A moment bootstrap for the Hubbard model on the decorated honeycomb lattice at n = 1

Spin-½ electrons move on an infinite two-dimensional lattice with sites A, B, C, D and E in each cell. Each cell's bonds, with the far end's cell offset in brackets, are A–C, B–C, B–D, B–E, D–A(1,0), E–A(0,1). Coordination numbers are 3 for A and B, and 2 for C, D and E.

  H = −Σ_bonds t T_ij + Σ_sites (U/2) q_i²,

with T_ij = Σ_σ (c†_iσ c_jσ + h.c.) and q_i = n_i − 1. Here t = 1 and U = 2. There is n = 1 electron per site, and e is the ground-state energy per site. Which families of operators raise the lower bound on e most?

Bounds on e are rounded outwards (lower ones down, upper ones up). Gaps and percentages come from the rounded bounds.

For any operators O_a, the matrix ⟨O_a† O_b⟩ is positive semidefinite. The expectation values (moments) of a ground state averaged over the symmetries of H, particle–hole included, obey this. So the least energy of all symmetric moments that do, and that have the given density, is a lower bound, which a sum of squares certifies. Sites are named by position, so B10 is site B of cell (1,0). The equations of motion
  [c↑(A11), H] = −[c↑(D01) + c↑(E10) + c↑(C11)] + 2(n↓(A11) − ½) c↑(A11),
  [c↑(C00), H] = −[c↑(A00) + c↑(B00)] + 2(n↓(C00) − ½) c↑(C00)
suggest which O to try.

Positive density matrices on single bonds, kept throughout, give e ≥ −1.9516. At that optimum the amplitudes g = ⟨c†_i↑ c_j↑⟩ around site A have Σg² = 3 × 0.4895² ≈ 0.719, above Pauli's limit ⟨n↑⟩(1 − ⟨n↑⟩) = 0.500 × 0.500 ≈ 0.250. Operators are taken from windows: those of radius 0 to 5, counted in bonds, around the site A00 hold 1, 4, 7, 13, 19 and 31 sites. Taking as O every c_i and c†_i in the largest window gives −1.2315. That optimum has Σg² = 3 × 0.2735² ≈ 0.224. The site is empty, spin up, spin down or doubly occupied with probabilities 0.041, 0.459, 0.459 and 0.041, for which Cauchy–Schwarz allows 0.459(√0.041 + √0.041)² ≈ 0.075, so no state has these moments. Adding b_iσ = (2n_i,−σ − 1)c_iσ gives −0.9811. With windows of radius 0, 1, 2, 3 and 5 this bound is −1.9516, −1.1178, −1.0328, −0.9911 and −0.9811.

Upper bounds come from trial states. Uncorrelated sites, filled at random so as to minimize just the on-site terms, have energy 0. A Hartree–Fock state (local spins up to 0.26, a net spin of 0.10 per site) gives e ≤ −0.8619. Separate strips holding 17/18 of the bonds, in matrix-product states of bond dimension 120, give e ≤ −0.8557. A gap is the distance from a lower bound to −0.8619, relative to the energy 0.8619 gained over the uncorrelated sites.

Each round now tries every remaining family and keeps the best. One-site operators fill the window of radius 5, and the others that of radius 4, which has 18 bonds. Here a pair i, j is a bond; a triple i, j, k is any three connected sites; l is two bonds from i; S is the spin. Adjoints and all spin components are included. The 4-site ρ is the density matrix of the sites B00 C00 D00 E00. A ground state also has ⟨[H, O]⟩ = 0, which is tried for number-conserving O of low degree whose equation needs no new moments. Trials above a size limit were skipped. Each entry is the rise of the rounded lower bound, in percent of the distance 0.1192 from −0.9811 to the upper bound, and 0 stands for anything under 0.05.
family | new moments at first | round 1 | round 2 | round 3 | round 4 | round 5
{n_i, n_i², S_i, c†_i c_j} | 200 | 0 | 0 | 1.1 | not tried | not tried
{c_i c_i, c_i c_j} | 68 | 0 | 0 | 1.0 | 0.4 | not tried
q_i c_j | 101 | 7.6 | 0.3 | 3.1 | kept | kept
S_i c_j | 126 | 37.5 | kept | kept | kept | kept
c†_i c_j c_j | 101 | 2.9 | 0.2 | 1.8 | not tried | not tried
S_i S_j | 55 | 0 | 0 | 0 | 0 | not tried
q_i q_j | 21 | 0 | 0 | 0 | 0 | not tried
S_i b_j | 126 | 8.3 | 2.9 | not tried | not tried | not tried
c†_i c_j c_k | 717 | 5.5 | 4.4 | kept | kept | kept
c_i c_j c_k | 66 | 0 | 0 | 1.1 | 0.2 | not tried
c_i c_l | 59 | 0 | 0 | 0 | 0 | not tried
S_i c_l | 178 | 20.9 | 3.9 | not tried | not tried | not tried
4-site ρ | 105 | 5.6 | 1.5 | 2.1 | 1.0 | kept
⟨[H, O]⟩ = 0 | 0 | 0 | 0 | 0.3 | 0.6 | 0.4
Once c†_i c_j c_k is in, the gain from q_i c_j grows from 0.3% to 3.1%. Once c†_i c_j c_k is in, the gain from c†_i c_j c_j grows from 0.2% to 1.8%. Most of what S_i c_l offered in round 1 is also supplied by S_i c_j. Most of what q_i c_j offered in round 1 is also supplied by S_i c_j.

In the ladder each row adds to those above it. The last columns are some uncertified means at one optimum. Sums and limits use their unrounded values.
added | moments | largest matrix | seconds for this solve alone | lower bound | gap | q_i² on A and B | q_i² on C, D and E | T_ij | S_i·S_j | Σg² | its Cauchy–Schwarz limit
bonds only | 8 | 4 | <0.1 | −1.9516 | 126% | 0.398 | 0.398 | 1.958 | −0.451 | 0.719 | 0.240
c_i | 18 | 31 | <0.1 | −1.2315 | 43% | 0.081 | 0.081 | 1.094 | −0.689 | 0.224 | 0.075
b_i | 53 | 62 | <0.1 | −0.9811 | 14% | 0.340 | 0.225 | 1.044 | −0.387 | 0.204 | 0.224
S_i c_j | 179 | 98 | 0.2 | −0.9364 | 8.6% | 0.359 | 0.282 | 1.041 | −0.189 | 0.203 | 0.230
c†_i c_j c_k | 1177 | 224 | 7 | −0.9311 | 8.0% | 0.364 | 0.288 | 1.042 | −0.180 | 0.203 | 0.232
q_i c_j | 1508 | 260 | 10 | −0.9274 | 7.6% | 0.373 | 0.290 | 1.042 | −0.181 | 0.203 | 0.234
4-site ρ | 1594 | 260 | 9 | −0.9262 | 7.5% | 0.375 | 0.292 | 1.042 | −0.178 | 0.204 | 0.234
⟨[H, O]⟩ = 0 | 1594 | 260 | 8 | −0.9257 | 7.4% | 0.384 | 0.290 | 1.045 | −0.178 | 0.205 | 0.237
A spin with three neighbours has Σ_j S_i·S_j ≥ −1.25. In the row 'b_i', site A holds a spin with probability 0.660, which allows −0.825, yet the sum is −1.162. The later rows respect this to 0.01 at that site.

From the bound −0.9257 after round 5, leaving out c_i costs 0.0382; S_i c_j costs 0.0201; b_i costs 0.0164; c†_i c_j c_k costs 0.0066; q_i c_j costs 0.0025; 4-site ρ costs 0.0010; ⟨[H, O]⟩ = 0 costs 0.0005.

The gap 0.0638 of the best bound splits among the terms of H by the difference of their uncertified means:
term | coefficient per site | mean in the bound | in the best trial state | part of the gap
q_i² on A and B | 0.4 | 0.3841 | 0.4638 | 0.032
q_i² on C, D and E | 0.6 | 0.2905 | 0.3686 | 0.047
T_ij | −1.2 | 1.0446 | 1.0572 | −0.015

Result: −0.9257 ≤ e ≤ −0.8619, a gap of 7.4%.